Replacing the long-range repulsion in a 10-dot piece of the triangular lattice by a short-range lower bound

The dots, with one orbital each, lie on a triangular grid:

   1       2
 3   4   5   6
   7   8
     9  10

The 16 nearest-neighbour bonds are 3–4–5–6, 7–8–9–10, 1–3, 1–4, 2–5, 2–6, 3–7, 4–7, 4–8, 5–8, 7–9 and 8–10. The Hamiltonian is H = −t Σ hᵢⱼ + U Σ nᵢ↑nᵢ↓ + Σ Vᵢⱼnᵢnⱼ, where hᵢⱼ = Σσ (c†ᵢσ cⱼσ + h.c.) hops along a bond. Here t = 1 and U = 8, so energies are in units of t. The last sum has each pair of dots once. At r spacings apart, Vᵢⱼ is 2/r rounded to 0.01.

E₀ is the lowest energy of this finite extended Hubbard model with four electrons. How much of the repulsion can a short-range model keep, while staying below it as an operator?

Bounds are rounded outwards (lower ones down, upper ones up), and the uniform repulsion W is rounded down. Errors come from the printed numbers.

Up to one-body terms the repulsion is ½Σᵢⱼ Vᵢⱼnᵢnⱼ, with Vᵢᵢ = U. Its rows for inequivalent dots are:
dot 1: 8.00, 1.00, 2.00, 2.00, 1.15, 0.76, 1.15, 1.00, 0.76, 0.67
dot 2: 1.00, 8.00, 0.76, 1.15, 2.00, 2.00, 0.76, 1.00, 0.67, 0.76
dot 3: 2.00, 0.76, 8.00, 2.00, 1.00, 0.67, 2.00, 1.15, 1.00, 0.76
dot 4: 2.00, 1.15, 2.00, 8.00, 2.00, 1.00, 2.00, 2.00, 1.15, 1.00
dot 5: 1.15, 2.00, 1.00, 2.00, 8.00, 2.00, 1.15, 2.00, 1.00, 1.15
dot 7: 1.15, 0.76, 2.00, 2.00, 1.15, 0.76, 8.00, 2.00, 2.00, 1.15

Put xᵢ = nᵢ − ρᵢ, with ρ = (0.44, 0.42, 0.44, 0.38, 0.28, 0.42, 0.36, 0.38, 0.44, 0.44) rounded from the symmetry-averaged density of H's numerical ground state and adjusted so that Σxᵢ = 0; all eigenvalues below are on such neutral vectors. If V − W is positive semidefinite on them, dropping ½x·(V − W)x can only lower the energy. This is Onsager's argument, and it leaves the repulsion W and a one-body potential. The simpler model's ground state, tried in the full H, also gives an upper bound. A uniform on-site W can be as large as V's least eigenvalue, 5.253, whose charge pattern is (0.23, −0.14, −0.24, −0.35, 0.46, −0.14, 0.54, −0.35, −0.24, 0.23). With W = 5.25, the dropped term's mean in H's numerical ground state is spread over V's eigenvectors as follows.

eigenvalue v | ⟨x²⟩ along it | ½(v − 5.25)⟨x²⟩
5.253 | 0.3464 | 0.001
5.421 | 0.3469 | 0.030
5.509 | 0.3303 | 0.043
5.850 | 0.4090 | 0.123
6.041 | 0.3974 | 0.157
6.642 | 0.2788 | 0.194
6.889 | 0.2431 | 0.199
9.018 | 0.1300 | 0.245
9.488 | 0.0651 | 0.138

A small semidefinite program then chooses, for each of two ranges, a W that is positive semidefinite on neutral vectors and makes that mean nearly least, and V − W ⪰ 0 is checked exactly after rounding. The table has one entry of each symmetry class where some W isn't 0.

dot or pair | V | W on-site | W up to one bond
1 | 8.00 | 5.64 | 6.96
2 | 8.00 | 5.91 | 6.43
3 | 8.00 | 5.71 | 6.94
4 | 8.00 | 5.32 | 6.50
5 | 8.00 | 5.14 | 6.28
7 | 8.00 | 4.41 | 6.16
1–3 | 2.00 | 0 | 1.11
1–4 | 2.00 | 0 | 0.78
2–5 | 2.00 | 0 | 0.44
2–6 | 2.00 | 0 | 0.60
3–4 | 2.00 | 0 | 0.77
3–7 | 2.00 | 0 | 0.65
4–5 | 2.00 | 0 | 0.65
4–7 | 2.00 | 0 | 0.49
4–8 | 2.00 | 0 | 0.65

Each interacting model's energy is certified by Cholesky factorization in every spin sector, in about 0.3 s. The best determinant found, with Sᶻ = 1, gives −2.019, which is 0.542 above the last row's upper bound. Errors are measured from that bound, as shares of this correlation energy.

W | largest eigenvalue of V − W | dropped term's mean in H's state | Σ⟨nᵢ↑nᵢ↓⟩ in the simpler model | E₀ ≥ | E₀ ≤ | lower bound's error
none (Hartree) | 9.49 | 7.815 | 0.50 | −11.669 | −0.214 | 1680%
uniform on-site | 4.24 | 1.130 | 0.10 | −3.747 | −2.495 | 219%
on-site | 4.00 | 0.841 | 0.10 | −3.459 | −2.495 | 166%
up to one bond | 1.89 | 0.197 | 0.09 | −2.766 | −2.554 | 38%
all of V | 0.00 | 0.000 | 0.09 | −2.562 | −2.561 | –

Cutting V off in the fluctuations x, while keeping the one-body potential, isn't safe. Taking U alone or U and the bonds' Vᵢⱼ as W leaves least eigenvalues of −2.75 and −2.71 in V − W, and gives energies of about −0.255 and −2.454, both above E₀.